Relaxation rate of a kinetically constrained spin chain

In equilibrium the sites of an infinite chain independently hold 0 or 1, with probabilities 2/3 and 1/3. Site i is redrawn at rate 1 in the surroundings 0·00, 0·01, 0·11, 1·10, 1·11 (the dot is site i), and is frozen otherwise. Bound the generator's gap Δ.

All bounds are rounded outwards (lower ones down, upper ones up). The percentage width comes from the printed bounds, as does the percentage after “at least”, which is rounded down.

Minus the generator is H = Σhᵢ, where hᵢ = g(1 − average over site i), and the rate g depends on the context, which is written with a dot for that site. A site with 11 on its right is always mobile, so that string can spread to free any site, and only constants are invariant.

On 2 free sites (in parentheses) between fixed ones, the nonzero blocks of H are
0(00,01,10)00 (and 1 more with this spectrum): [[2,−1,−1], [−2,2,0], [−2,0,2]]/3, eigenvalues 0, 2/3, 4/3
0(00,01,10,11)10 (and 1 more with this spectrum): [[1,0,−1,0], [0,1,0,−1], [−2,0,3,−1], [0,−2,−2,4]]/3, characteristic polynomial x(x − 1)(3x² − 6x + 1), eigenvalues 0, (3 − √6)/3, 1, (3 + √6)/3
0(00,01,10,11)11: [[2,−1,−1,0], [−2,3,0,−1], [−2,0,3,−1], [0,−2,−2,4]]/3, eigenvalues 0, 1 (×2), 2
1(00,01,11)00 (and 1 more with this spectrum): [[1,−1,0], [−2,3,−1], [0,−2,2]]/3, characteristic polynomial x(9x² − 18x + 7), eigenvalues 0, (3 − √2)/3, (3 + √2)/3
1(01,10,11)10: [[1,0,−1], [0,1,−1], [−2,−2,4]]/3, eigenvalues 0, 1/3, 5/3

On 3 free sites, the slowest blocks of H are
0(000,001,010,011,100,101,110,111)10: [[2,0,−1,0,−1,0,0,0], [0,2,0,−1,0,−1,0,0], [−2,0,3,−1,0,0,0,0], [0,−2,−2,5,0,0,0,−1], [−2,0,0,0,2,0,0,0], [0,−2,0,0,0,3,0,−1], [0,0,0,0,0,0,1,−1], [0,0,0,−2,0,−2,−2,6]]/3, characteristic polynomial x(729x⁷ − 5832x⁶ + 18306x⁵ − 28836x⁴ + 24039x³ − 10164x² + 1874x − 108), eigenvalues 0, 0.102, 0.275, 0.738, 1.16, …
1(000,001,010,011,100,101,110,111)11: [[2,−1,−1,0,0,0,0,0], [−2,3,0,−1,0,0,0,0], [−2,0,4,−1,0,0,−1,0], [0,−2,−2,5,0,0,0,−1], [0,0,0,0,1,−1,0,0], [0,0,0,0,−2,3,0,−1], [0,0,−2,0,0,0,3,−1], [0,0,0,−2,0,−2,−2,6]]/3, characteristic polynomial x(x − 1)(81x⁶ − 648x⁵ + 1980x⁴ − 2892x³ + 2037x² − 588x + 34), eigenvalues 0, 0.0756, 0.603, 1, 1.17, …

Upper bounds. A test function Σₓe^(ikx)uₓ gives Δ ≤ f/S, its Dirichlet form over its variance, per site. Below, [w] is 1 where the string w occurs and 0 elsewhere. For u = [110] at k = π, f sums probability × rate × |change|² over one direction of each move that contributes: 01(1→0)10 4/243 × 2/3 × 1; 11(1→0)11 1/243 × 2/3 × 1. S is the Fourier sum of the covariances at all distances, and both come from unrounded values. The best few distinct bounds from each length of string, with k the best multiple of π/2 or π/3 for each u:
u | mean | covariance at distance 0, 1, … | k | S | f | Δ ≤
[0] | 2/3 | 2/9 | 0 | 2/9 | 34/243 | 17/27
[00] | 4/9 | 20/81, 8/81 | π | 4/81 | 4/243 | 1/3
[10] | 2/9 | 14/81, −4/81 | π | 22/81 | 10/81 | 5/11
[011] | 2/27 | 50/729, −4/729, −4/729 | 0 | 34/729 | 10/729 | 5/17
[110] | 2/27 | 50/729, −4/729, −4/729 | π | 50/729 | 10/729 | 1/5
[0110] | 4/81 | 308/6561, −16/6561, −16/6561, 8/6561 | π/2 | 340/6561 | 16/729 | 36/85
[01100] | 8/243 | 0.0318, −64/59049, −64/59049, −64/59049, … | π/3 | 1976/59049 | 1120/59049 | 140/247
[110110] | 4/729 | 0.00546, −16/531441, −16/531441, 0.000376, … | 2π/3 | 3364/531441 | 2104/531441 | 526/841
Optimizing u on 2, 3, 7, 9 sites (2, 4, 64, 256 parameters, 0.5 s) gives Δ ≤ 0.266, 0.107, 0.0728, 0.0718 at k = π.

Lower bounds. Let εₘ be the least nonzero level of m consecutive terms with the worst fixed boundary. Terms more than 2 apart commute, so their products are ≥ 0, and ‖h‖ ≤ 1. Squaring the block and adding its translates, as Knabe did, then gives Δ ≥ (mεₘ − 2²)/(m − 2), which no length below makes positive. More flexibly, a semidefinite program makes Σᵢⱼhᵢhⱼ/(m − |i − j|) − γΣhᵢ/m + Y⊗1 − 1⊗Y ≥ 0 on the block, where Y acts on the excited states of m − 1 terms, within each class of strings that they connect. Over all translates Y cancels and only distant products are missing, so H² ≥ γH and Δ ≥ γ.
m | largest matrix | εₘ ≥ | that boundary | unknowns in Y | γ | seconds
3 | 8 | 0.0756 | 1…11 | 33 | fails (≈ −0.32) | 0.04
4 | 16 | 0.0358 | 1…10 | 171 | fails (≈ −0.098) | 0.06
5 | 32 | 0.0123 | 1…00 | 835 | 0.00116 | 0.4
6 | 64 | 0.0144 | 1…00 | 3968 | 0.0657 | 15
7 | 128 | 0.0167 | 1…00 | – | not run | 0.07
8 | 256 | 0.0177 | 1…00 | – | not run | 0.3

What mattered at m = 5. Each version of that inequality is limited by a worst block state (uncertified), whose products at distance 0, 1, … add up to about the best γ, in units of its energy. With Y = 0 it has 25, 9, 56, 9, 1% of its energy on successive terms (averaged over degenerate states), whereas Y forces equal shares.
version | % of its energy in the leading contexts | products by distance | γ
Y = 0 | 1·10: 56, 0·11: 24, 0·00: 10, 0·01: 5, the rest: 5 | 1.000, −0.508, −0.920, 0.001, ≈0 | none
no products beyond distance 2 | 1·10: 34, 1·11: 33, 0·11: 22, 0·01: 10, the rest: 1 | 1.000, −0.739, −0.439 | none
full | 1·10: 39, 1·11: 21, 0·11: 20, 0·01: 11, the rest: 9 | 1.0000, −0.7508, −0.3484, 0.0765, 0.0239 | 0.00116

So 0.0657 ≤ Δ ≤ 0.0718, a width of 8.5% of the upper bound. The level ε₈ ≤ 0.0178, with 7, 22, 16, 30, 16, 6, 3, <1% of its energy on successive terms (averaged over its degenerate states), lies at least 72% below Δ: the ends put it inside the bulk gap.